Certified bond orders and charges of a C₁₀H₁₀ non-Kekulé diradical with one pentagon in the Hubbard model

The molecule is C₁₀H₁₀, with the SMILES [CH2]C([CH2])=C1C=CC(C=C)=C1. Its 10 carbons, numbered in that order, have one π orbital each, and the 10 bonds are 1–2–3, 4–5–6–7–8–9, 2–4, 4–10 and 7–10. The Hamiltonian is H = −t Σ hᵢⱼ + U Σ nᵢ↑nᵢ↓, where hᵢⱼ = Σσ (c†ᵢσ cⱼσ + h.c.) hops along a bond. Here t = 1 and U = 1, so energies are in units of t.

Consider the lowest state of this finite lattice model with 10 π electrons and total spin S = Sᶻ = 0, or the equal mixture if there are several. We bound its expectation values of 12 local operators X, such as h₈₉, n₆, n₁↑n₁↓ and S₈·S₉. A bond's order is ⟨hᵢⱼ⟩/2.

Bounds are rounded outwards (lower ones down, upper ones up). Ratios and percentages come from the printed numbers.

The Hückel levels are −2.285, −1.691, −1.118, −0.580, −0.386, 0, 0.871, 1.191, 1.914 and 2.084, so 10 free electrons close a shell below a gap of 0.386. Atom by atom, the frontier orbitals are (0.22, 0.09, 0.22, −0.41, −0.34, 0.28, 0.45, −0.20, −0.53, 0.10) at −0.386 and (0.71, 0, −0.71, 0, 0, 0, 0, 0, 0, 0) at 0. A Lanczos vector of spin 0 over 63,504 determinants shows that the lowest singlet has ⟨H⟩ ≤ −9.6627, against −9.4852 for the best determinant found, a correlation energy of 0.1775. So that singlet's ⟨X⟩ lies between the least and greatest values over all moments that obey its ceiling on ⟨H⟩, make ⟨A†B⟩ a positive semidefinite matrix, and have ⟨A†Z⟩ = 0 for Z = Σnᵢ − 10 and the total Sᶻ and S⁺. They are also invariant under spin rotations and the symmetry (1↔3). A and B run over 1, cᵢσ, nᵢ, nᵢ↑nᵢ↓, cᵢ↑cᵢ↓ and the spins Sᵢ and the families below, together with adjoints, spin-rotated images and i ↔ j.

level | added | moments | ⟨H⟩ ≥ | room under the ceiling | room/correlation energy | seconds for all X
1 | nᵢ↓cᵢ↑ on the 10 atoms | 386 | −10.0242 | 0.3615 | 204% | 5.2
2 | Sᶻᵢcⱼ↑ + S⁻ᵢcⱼ↓ on the 10 bonds | 778 | −9.7897 | 0.1270 | 72% | 21
3 | Sᶻᵢcₖ↑ + S⁻ᵢcₖ↓ on the 13 pairs i, k two bonds apart; c†ᵢσ cⱼσ′ and cᵢσ cⱼσ′ on the 10 bonds | 1947 | −9.7070 | 0.0443 | 25% | 180
4 | stationarity conditions, ⟨[H, A†B]⟩ = 0, true of any eigenstate, for A and B of the form cᵢ↑ or nᵢ↓cᵢ↑ | 2035 | −9.7050 | 0.0423 | 24% | 200

Each end of each interval on ⟨X⟩ has its own verified certificate.

X | free electrons | level 1 | level 2 | level 3 | level 4 | symmetry-averaged trial state
h₁₂ | 1.313 | [0.86, 1.42] | [1.01, 1.38] | [1.108, 1.331] | [1.163, 1.291] | 1.250
h₂₄ | 0.724 | [0.04, 1.41] | [0.38, 1.22] | [0.570, 1.066] | [0.707, 0.930] | 0.798
h₄₅ | 1.163 | [0.19, 1.70] | [0.49, 1.46] | [0.698, 1.289] | [0.810, 1.203] | 1.121
h₄,₁₀ | 1.247 | [0.31, 1.79] | [0.67, 1.62] | [0.935, 1.484] | [1.004, 1.405] | 1.203
h₈₉ | 1.795 | [0.85, 1.99] | [1.17, 1.92] | [1.390, 1.853] | [1.485, 1.780] | 1.756
h₈₉ − h₂₄ | 1.071 | [−0.11, 1.74] | [0.23, 1.36] | [0.489, 1.169] | [0.657, 1.015] | 0.958
n₁ | 0.533 | [0.47, 1.27] | [0.50, 1.09] | [0.542, 0.994] | [0.582, 0.968] | 0.603
n₆ | 1.175 | [0.55, 1.57] | [0.78, 1.42] | [0.928, 1.306] | [1.004, 1.189] | 1.161
n₁↑n₁↓ | 0.071 | [0.00, 0.30] | [0.011, 0.182] | [0.023, 0.140] | [0.038, 0.122] | 0.047
n₄↑n₄↓ | 0.336 | [0.00, 0.58] | [0.08, 0.46] | [0.150, 0.390] | [0.180, 0.334] | 0.311
S₂·S₄ | −0.049 | [−0.59, 0.59] | [−0.24, 0.05] | [−0.158, −0.003] | [−0.142, −0.012] | −0.069
S₈·S₉ | −0.302 | [−0.66, 0.66] | [−0.51, −0.13] | [−0.444, −0.225] | [−0.389, −0.279] | −0.375

Level 2 proves that bond 8–9 has a higher order than 2–4. Level 3 proves that atom 1 has a positive π charge. Level 4 proves that atom 6 has a negative π charge. No level proves that the interaction lowers ⟨n₁↑n₁↓⟩ or that the interaction lowers ⟨S₈·S₉⟩, as in the trial state. Subtracting level 4's intervals of h₈₉ and h₂₄ would give [0.555, 1.073], 1.45 times as wide as bounding the difference itself. Stationarity narrows the intervals by 15% for n₁ up to 55% for h₂₄.

A worse trial state raises the ceiling. At level 3 the interval for h₂₄ then grows like this:

ceiling raised by | room | interval | width/√room
0 | 0.0443 | [0.570, 1.066] | 2.4
0.04 | 0.0843 | [0.472, 1.153] | 2.3
0.1 | 0.1443 | [0.360, 1.248] | 2.3
0.7 | 0.7443 | [−0.271, 1.686] | 2.3

From the first row to the third, the width goes as the room to the power 0.49, near the ½ expected if the least energy at fixed ⟨X⟩ is quadratic in ⟨X⟩.